Seven quantum particles joined as a network of 8 bonds: bounds from springs

Seven distinguishable particles of mass 1 move in the three-dimensional continuum at zero total momentum. They are bonded along 12, 13, 14, 15, 24, 25, 26, 27, and H = Σpᵢ²/2mᵢ + Σ_bonds v(r), with ħ = 1. Bound the ground-state energy E for v = −1/r and v = r^(3/2).

Bounds are rounded outwards (lower ones down, upper ones up), and the constants in their formulas in the safe direction. Percentages come from the printed numbers.

If the kinetic energy is at least Σap², with each p conjugate to its bond, then E is at least the sum of the lowest levels e(a) of ap² + v. The naive split divides each particle's 1/2m equally among its bonds. Any springs kr²/2 on the bonds give a split that wastes nothing: if their ground state has ⟨r²⟩ = (3/2)D on a bond, then a = kD²/2 and p = Σₗ⟨rₗ·r⟩pₗ/⟨r²⟩ (optimized Hall–Post). In the tables D, a and e are rounded down in turn, and sums count each bond of a row. For k = 1 the normal modes' z = ω² solve (z − 1)(z − 2)(z⁴ − 13z³ + 53z² − 71z + 28) = 0, and are 0.7035, 1, 1.343, 2, 4.881, 6.072, so Σω = ΣD ≈ 9.085.
bonds | naive a | D | a
12 | 1/8 + 1/10 = 9/40 | 0.927457 | 0.430088
13 | 1/8 + 1/2 = 5/8 | 1.304398 | 0.850727
14, 15 | 1/8 + 1/4 = 3/8 | 1.079036 | 0.582159
24, 25 | 1/10 + 1/4 = 7/20 | 1.059777 | 0.561563
26, 27 | 1/10 + 1/2 = 3/5 | 1.287921 | 0.829370

For v = −1/r, scaling gives e(a) = −0.25/a. The best springs obey k ∝ 1/D^(3/2), solved by iteration (0.06 s) and rounded.
bond | naive e | e at k = 1 | tuned k | D | a | e
12 | −1.1112 | −0.5813 | 1 | 1.0247 | 0.5250 | −0.4762
13 | −0.4000 | −0.2939 | 0.3 | 2.2918 | 0.7878 | −0.3174
14 (×2) | −0.6667 | −0.4295 | 0.76 | 1.2280 | 0.5730 | −0.4364
24 (×2) | −0.7143 | −0.4452 | 0.78 | 1.2094 | 0.5704 | −0.4383
26 (×2) | −0.4167 | −0.3015 | 0.31 | 2.2408 | 0.7782 | −0.3213
Summing over bonds gives E ≥ −5.1066 (naive), −3.2276 (k = 1) and −3.1856 (tuned k). Parabolas α + 0.0758 kr²/2 that touch v lie above it, so envelope theory gives Σα + (3/2)Σω ≤ −4.2464 + 10.2825 × √0.0758, and E ≤ −1.4154. A Gaussian with variances sD has ⟨H⟩ ≤ 2.5707/s − 5.2722/√s, so E ≤ −2.7031 at s = 0.951. Write it as exp(−ρ²/4s). Any function of this hyperradius ρ sees at most −0.57127∇² − 21.420/ρ in 18 dimensions, the operator that reproduces those terms, so E ≤ −2.7790.
Thus −3.1856 ≤ E ≤ −2.7790. Relative to the best upper bound, the three splits fall short by 84%, 16% and 15%, and the envelope misses by 49%. Tuning the springs closes 9% of the gap left at k = 1.

For v = r^(3/2), scaling gives e(a) ≥ 2.70809 a^(3/7). The best springs obey k ∝ 1/D^(1/4), solved by iteration (0.05 s) and rounded.
bond | naive e | e at k = 1 | tuned k | D | a | e
12 | 1.428 | 1.886323 | 1 | 0.938992 | 0.440852 | 1.906413
13 | 2.214 | 2.526813 | 0.91 | 1.364035 | 0.846569 | 2.521513
14 (×2) | 1.778 | 2.147665 | 0.96 | 1.098496 | 0.579212 | 2.142999
24 (×2) | 1.726 | 2.114766 | 0.97 | 1.077321 | 0.562900 | 2.116922
26 (×2) | 2.175 | 2.499429 | 0.91 | 1.347153 | 0.825743 | 2.494739
Summing over bonds gives E ≥ 15.000 (naive), 17.936856 (k = 1) and 17.937246 (tuned k). Parabolas α + 1.44 kr²/2 that touch v lie above it, so envelope theory gives Σα + (3/2)Σω ≤ 2.666 + 13.247 × √1.44, and E ≤ 18.563. A Gaussian with variances sD has ⟨H⟩ ≤ 3.31171/s + 19.3033 s^(3/4), so E ≤ 17.952 at s = 0.43. Functions of its hyperradius see at most −0.735936∇² + 2.23182 ρ^(3/2) in 18 dimensions, so E ≤ 17.949.
Thus 17.937246 ≤ E ≤ 17.949. Relative to the best upper bound, the three splits fall short by 16%, 0.068% and 0.065%, and the envelope misses by 3.4%. Tuning the springs closes 3% of the gap left at k = 1.